Casimir inequalities for a spin-(1, ½, 5/2) Heisenberg strip with three sites, one square and four hexagons per cell

Each cell n ∈ ℤ has spins aₙ, bₙ and cₙ of lengths 1, ½ and 5/2 (ħ = 1), and

H = Σₙ [4 (aₙ·bₙ + bₙ·bₙ₊₁) + 3 (aₙ·cₙ + cₙ·aₙ₊₂) + cₙ·cₙ₊₁].

Bound the ground-state energy per cell, e, in exact rationals by adding angular momenta.

Bounds are rounded outwards (lower ones down, upper ones up). The gap and percentages come from the printed bounds, and the one after “at most” is rounded up.

Averaged over n, let x = ⟨aₙ·bₙ⟩, y = ⟨aₙ·cₙ + cₙ·aₙ₊₂⟩/2, z = ⟨bₙ·bₙ₊₁⟩ and u = ⟨cₙ·cₙ₊₁⟩, so that e = 4x + 6y + 4z + u. A block here is two groups of spins, with one coupling inside each and one between them. The pairs in a group of total length A add up to [A(A + 1) − Σs(s + 1)]/2, and groups of lengths A ≥ B have a scalar product in [−B(A + 1), AB]. A block's lowest level, averaged over its images under the lattice's symmetries, is a linear inequality on the means, and a linear program combines these.

Single bonds give x ≥ −1, y ≥ −7/2, z ≥ −3/4 and u ≥ −35/4, so e ≥ −4 − 21 − 3 − 35/4 = −147/4 = −36.75.

Blocks of three spins:
- b₂·(b₁ + a₂) ≥ −½×(3/2 + 1), so x + z ≥ −5/4 (the last optimum had −7/4).
- a₃·(c₁ + c₃) ≥ −1×(5 + 1), so y ≥ −3 (was −7/2).
- c₂·(c₁ + c₃) ≥ −5/2×(5 + 1), so u ≥ −15/2 (was −35/4).
Then e = 4(x + z) + 6y + u ≥ −5 − 18 − 15/2 = −61/2 = −30.5. An optimal point is x = −1, y = −3, z = −1/4, u = −15/2.

Blocks of four spins:
- a₃·(c₁ + b₃ + c₃) ≥ −1×(11/2 + 1), so x + 2y ≥ −13/2 (was −7).
- b₂·(b₁ + a₂ + b₃) ≥ −½×(2 + 1), so x + 2z ≥ −3/2.
- c₂·(c₁ + a₂ + c₃) ≥ −5/2×(6 + 1), so y + 2u ≥ −35/2 (was −18).
Then e = 2(x + 2y) + 2(x + 2z) + (3/2)y + (1/2)(y + 2u) ≥ −13 − 3 − 9/2 − 35/4 = −117/4 = −29.25. An optimal point is x = −1/2, y = −3, z = −1/2, u = −29/4.

Blocks of five spins:
- c₂·(c₁ + a₂ + c₃ + a₄) ≥ −5/2×(7 + 1), so y + u ≥ −10 (was −41/4).
Then e = 2(x + 2y) + 2(x + 2z) + y + (y + u) ≥ −13 − 3 − 3 − 10 = −29. An optimal point is x = −1/2, y = −3, z = −1/2, u = −7. Such blocks of six gain nothing in x, y, z and u alone.

All two-group blocks of up to six among nine consecutive spins (ordered a₁, b₁, c₁, a₂, …), with 18 unknowns, stay at −29.

From above, take products of blocks in which two groups at full length are coupled to their least total spin. The projection theorem gives the moments, and a bond between blocks has their product. Periods of 1, 2 and 3 cells were searched.
- Single spins, repeated every two cells: point a₁, b₂, c₂ up and b₁, c₁, a₂ down. Then x = −1/2, y = −5/2, z = −1/4 and u = −25/4, so e ≤ −97/4 = −24.25.
- Pairs: nothing lower was found.
- Up to five spins: nothing lower was found.

Numerically, locally translation-invariant density matrices on 7 spins certify e ≥ −29.180 (4 s for the best cluster tried), and a matrix-product state of bond dimension 32 certifies e ≤ −27.532 (3 s). The gap between the rational bounds −29 and −97/4 is 4.75, about 17% of |e| ≈ 27.532. By the numerical bounds, the rational lower bound's own error is at most 31% of that gap.

The matrix-product state has x = −0.59438, y = −2.84996, z = −0.35846 and u = −6.62180 (uncertified). Its excess over −29, which includes its own error, is the sum of each inequality's slack times its multiplier:

inequality | slack | multiplier | product
x + 2y ≥ −13/2 | 0.20570 | 2 | 0.4114
x + 2z ≥ −3/2 | 0.18870 | 2 | 0.3774
y ≥ −3 | 0.15004 | 1 | 0.1500
y + u ≥ −10 | 0.52824 | 1 | 0.5282

These products, from the rounded means, add up to 1.4670.

With coupling J on the u bonds, e = 4x + 6y + 4z + Ju. The inequalities above give:

J | optimal x, y, z, u | e ≥
0 to 2 | −1/2, −3, −1/2, −7 | −22 − 7J
2 to 6 | −1, −11/4, −1/4, −29/4 | −43/2 − (29/4)J
6 to 16 | −1, −5/2, −1/4, −15/2 | −20 − (15/2)J